Model of an ion on a combination sideband and a blue sideband with a Kerr term: bounds on ⟨b†b⟩

A doublet (σz = ±1, σ₊ = σ₋† = |↑⟩⟨↓|) couples to untruncated oscillators a and b. In units of a's quantum,
H = a†a + 1.5b†b + 0.1σz + 0.02a†²a² + 0.3(abσ₊ + a†b†σ₋) + (a†σ₊ + aσ₋).
Enclose ⟨b†b⟩ in the lowest of the states that H connects to |0,0,↑⟩ (no quanta in a, none in b).

Bounds are rounded outwards (lower ones down, upper ones up), and pivots are rounded down. Widths come from the printed numbers.

aσ₋ annihilates |0,0,↑⟩, and a†b†σ₋ and a†σ₊ alternately generate |0,0,↑⟩, |1,1,↓⟩, |2,1,↑⟩, |3,2,↓⟩, |4,2,↑⟩, …. In this chain d(n) = ⟨n|H|n⟩ and β(n) = ⟨n−1|H|n⟩², counting sites from 0.
|2j,j,↑⟩: d(2j) = 2j + 1.5j + 0.1 + 0.02(2j)(2j−1) = 0.08j² + 3.46j + 0.1, β(2j) = 2j.
|2j+1,j+1,↓⟩: d(2j+1) = (2j+1) + 1.5(j+1) − 0.1 + 0.02(2j+1)(2j) = 0.08j² + 3.54j + 2.4, β(2j+1) = 0.09(2j+1)(j+1).
Thus d = 0.1, 2.4, 3.64, 6.02, 7.34, 9.8, 11.2, 13.74, … and β = 0, 0.09, 2, 0.54, 4, 1.35, 6, 2.52, ….

The lowest state is a trial state for H + εb†b, whose lowest level therefore obeys E(ε) ≤ E(0) + ε⟨b†b⟩. So E(0) is needed from above, and E(±ε) from below. The state ψ = (100, −17, 7, −1) has Σψ² = 10339 and Σdψ² = 1000 + 693.6 + 178.36 + 6.02 = 1877.98, and the links subtract 2(1700√0.09 + 119√2 + 7√0.54) ≥ 1366.8, so ⟨H⟩ ≤ (1877.98 − 1366.8)/10339 ≤ 0.0495. Its own value of b†b, (289 + 49 + 2)/10339 ≈ 0.0329, is no bound.

For ε = 0.05, d(2j) = 0.08j² + 3.51j + 0.1 and d(2j+1) = 0.08j² + 3.59j + 2.45. For any weight q > 0, a link can lower the energy by at most qψ(n)² + (β/q)ψ(n−1)², by a completed square. So H ≥ diag R, with R(n) = d(n) − q(n) − β(n+1)/q(n+1) and q(0) = 0. The weights q(2j) = 1.6(2j) and q(2j+1) = 1.6(2j+1) give
R(2j) = 0.08j² + 3.51j + 0.1 − 1.6(2j) − 0.05625(j+1) = 0.08j² + 0.25375j + 0.04375,
R(2j+1) = 0.08j² + 3.59j + 2.45 − 1.6(2j+1) − 0.625 = 0.08j² + 0.39j + 0.225.
Beyond site 3, R(n) ≥ R(4) = 0.87125 ≥ x = 0.0508, so there the pivots of H − x, eliminated inwards by p(n) = d(n) − x − β(n+1)/p(n+1), are at least q(n). From q(4) = 6.4, rounding down:
p(3): 6.0692 − 4/6.4 → 5.4442
p(2): 3.6392 − 0.54/5.4442 → 3.54
p(1): 2.3992 − 2/3.54 → 1.8342
p(0): 0.0492 − 0.09/1.8342 → 0.0001
All are positive, so E(0.05) ≥ 0.0508.

For ε = −0.05, d(2j) = 0.08j² + 3.41j + 0.1 and d(2j+1) = 0.08j² + 3.49j + 2.35. The same q gives R(2j) = 0.08j² + 0.15375j + 0.04375 and R(2j+1) = 0.08j² + 0.29j + 0.125. Beyond site 3, R(n) ≥ R(4) = 0.67125 ≥ x = 0.0476, and from q(4) = 6.4:
p(3): 5.8724 − 4/6.4 → 5.2474
p(2): 3.5424 − 0.54/5.2474 → 3.4394
p(1): 2.3024 − 2/3.4394 → 1.7209
p(0): 0.0524 − 0.09/1.7209 → 0.0001
So E(−0.05) ≥ 0.0476.

Hence ⟨b†b⟩ ≥ (0.0508 − 0.0495)/0.05 = 0.026 and ⟨b†b⟩ ≤ (0.0495 − 0.0476)/0.05 = 0.038. With more digits in the energies, and ⟨b†b⟩ ≈ 0.0323 as the scale:
last site kept | ε | lower | upper | width/⟨b†b⟩
1 | ±0.1 | −0.11 | 0.17 | 8.7
1 | ±0.01 | −1.34 | 1.40 | 85
1 | ±0.001 | −13.6 | 13.7 | 845
3 | ±0.1 | 0.0297 | 0.0351 | 0.17
3 | ±0.01 | 0.0272 | 0.0373 | 0.31
3 | ±0.001 | −0.016 | 0.080 | 3.0
7 | ±0.1 | 0.0302 | 0.0346 | 0.14
7 | ±0.01 | 0.03205 | 0.03249 | 0.014
7 | ±0.001 | 0.032245 | 0.032289 | 0.0014

The curvature −E″(0) ≈ 0.043 adds about 0.043|ε| to the width at small ε, while errors in the energies are divided by |ε|. From the row with last site 7 and ε = ±0.001, 0.032245 ≤ ⟨b†b⟩ ≤ 0.032289.